34 particles with the logarithmic repulsion −ln r in a periodic 2D cell

34 identical classical particles lie in a periodic cell of area 34, which is a square. They and their images interact by v(r) = −ln r, in a uniform neutralizing background. Enclose e₀, the least value of the energy per particle e.

Bounds, including those on the frustration, are rounded outwards (lower ones down, upper ones up). Gaps come from the printed bounds.

The edges are 5.831, 5.831, and the wave exp(2πik·x) with indices (n₁ n₂) has k² = q/34, where q = n₁² + n₂². Take Ewald's split v = s + w with s = ½E₁(πr²), and let a hat denote the Fourier transform. Then e = b + ½ Σ s(r) + ½ Σ m ŵ(k). The first sum is over a particle's partners and images, averaged over particles, and the second over k ≠ 0, with m = |Σ exp(2πik·x)|²/1156. The constant is b = [−ŝ(0) − w(0)]/2 = −0.6804864. Both sums are nonnegative, so e₀ ≥ −0.6805.

A Bravais lattice fits if its reciprocal basis has integer indices with determinant ±34. The best found are:
basis | q | first three r (partners) | ½ Σ s | ½ Σ m ŵ | e, at most
(1 6) (6 2) | 37, 40 | 1.043 (2), 1.085 (2), 1.098 (2) | 0.009039 | 0.011138 | −0.660309
(3 5) (5 −3) | 34, 34 | 1 (4), 1.414 (4), 2 (4) | 0.01117 | 0.01405 | −0.65526
(5 2) (2 −6) | 29, 40 | 0.924 (2), 1.085 (2), 1.383 (2) | 0.01284 | 0.01645 | −0.65119
(1 5) (7 1) | 26, 50 | 0.874 (2), 1.213 (2), 1.237 (2) | 0.01581 | 0.02077 | −0.6439
None of 304 numerical descents beats the first.

Following Delsarte and Yudin, move a function g(x) = Σ g_k cos(2πk·x)/34 from the first sum to the second. Both stay nonnegative if g lies below s summed over images and g_k ≥ −ŵ(k), and the bound rises by [g₀ − g(0)]/2. Linear programs find g, and Taylor bounds on boxes prove the inequality. Gaps are relative to the 0.0202 between b and the upper bound. Unused waves have g_k = 0, so their ½ Σ m ŵ is dropped, which is listed for the best trial on the same scale. The relaxed (dual) optimum can give an unused wave an impossible m ≤ −0.002, and the first with k² < 5.5 is named.
q up to | waves | lower bound | gap | dropped | violated | seconds
10 | 36 | −0.6787 | 91% | 55% | m(3 2) = −0.53 | 0.1
20 | 68 | −0.6731 | 63% | 55% | m(4 3) = −0.23 | 0.2
37 | 120 | −0.6708 | 52% | 31% | m(5 5) = −0.17 | 0.4
74 | 240 | −0.660553 | 1.2% | under 0.1% | m(8 4) = −0.10 | 0.3 (second of two passes)
113 | 356 | −0.660403 | 0.47% | under 0.1% | m(10 5) = −0.032 | 1.1
170 | 544 | −0.660392 | 0.41% | under 0.1% | m(13 2) = −0.013 | 2.2
So −0.660392 ≤ e₀ ≤ −0.660309.

Some waves of the best certificate, with m averaged over those related by symmetry (uncertified; 0 means zero within the solvers' tolerance):
indices | number | q | k | ŵ | ŵ + g_k | m, relaxed | m, trial
(1 0) | 4 | 1 | 0.171 | 4.93 | 4.93 | 0 | 0
(1 1) | 4 | 2 | 0.243 | 2.25 | 2.24 | 0 | 0
(2 0) | 4 | 4 | 0.343 | 0.935 | 0.921 | 0 | 0
(4 2) | 8 | 20 | 0.767 | 0.0426 | 0.0263 | 0 | 0
(4 3) | 8 | 25 | 0.857 | 0.0215 | 0.00868 | 0 | 0
(5 0) | 4 | 25 | 0.857 | 0.0215 | 0.00875 | 0 | 0
(5 1) | 8 | 26 | 0.874 | 0.0188 | 0.00662 | 0 | 0
(5 2) | 8 | 29 | 0.924 | 0.0128 | 0.00281 | 0 | 0
(4 4) | 4 | 32 | 0.970 | 0.00879 | 0.00057 | 0 | 0
(5 3) | 8 | 34 | 1.000 | 0.00688 | 2.2×10⁻⁵ | 0 | 0
(6 0) | 4 | 36 | 1.029 | 0.00540 | 0 | 0.0087 | 0
(6 1) | 8 | 37 | 1.043 | 0.00479 | 0 | 0.24 | 0.25
(6 2) | 8 | 40 | 1.085 | 0.00336 | 0 | 0.24 | 0.25
(5 4) | 8 | 41 | 1.098 | 0.00299 | 0 | 0.27 | 0.25
(6 3) | 8 | 45 | 1.150 | 0.00188 | 0.00017 | 0 | 0
(7 0) | 4 | 49 | 1.200 | 0.00119 | 0.00075 | 0 | 0
(5 5) | 4 | 50 | 1.213 | 0.00107 | 0.00058 | 0 | 0
(7 1) | 8 | 50 | 1.213 | 0.00107 | 0.00077 | 0 | 0
(6 4) | 8 | 52 | 1.237 | 0.000852 | 0.00085 | 0 | 0
(7 2) | 8 | 53 | 1.249 | 0.000762 | 0.00078 | 0 | 0
Over all waves, and from unrounded values, the trial's ½ Σ (ŵ + g_k) m is under 1% of the gap, and its pairs' s − g is the rest.

The infinite triangular crystal has e = −0.660559. This cell provably frustrates it, by between 0.00016 and 0.00025 per particle.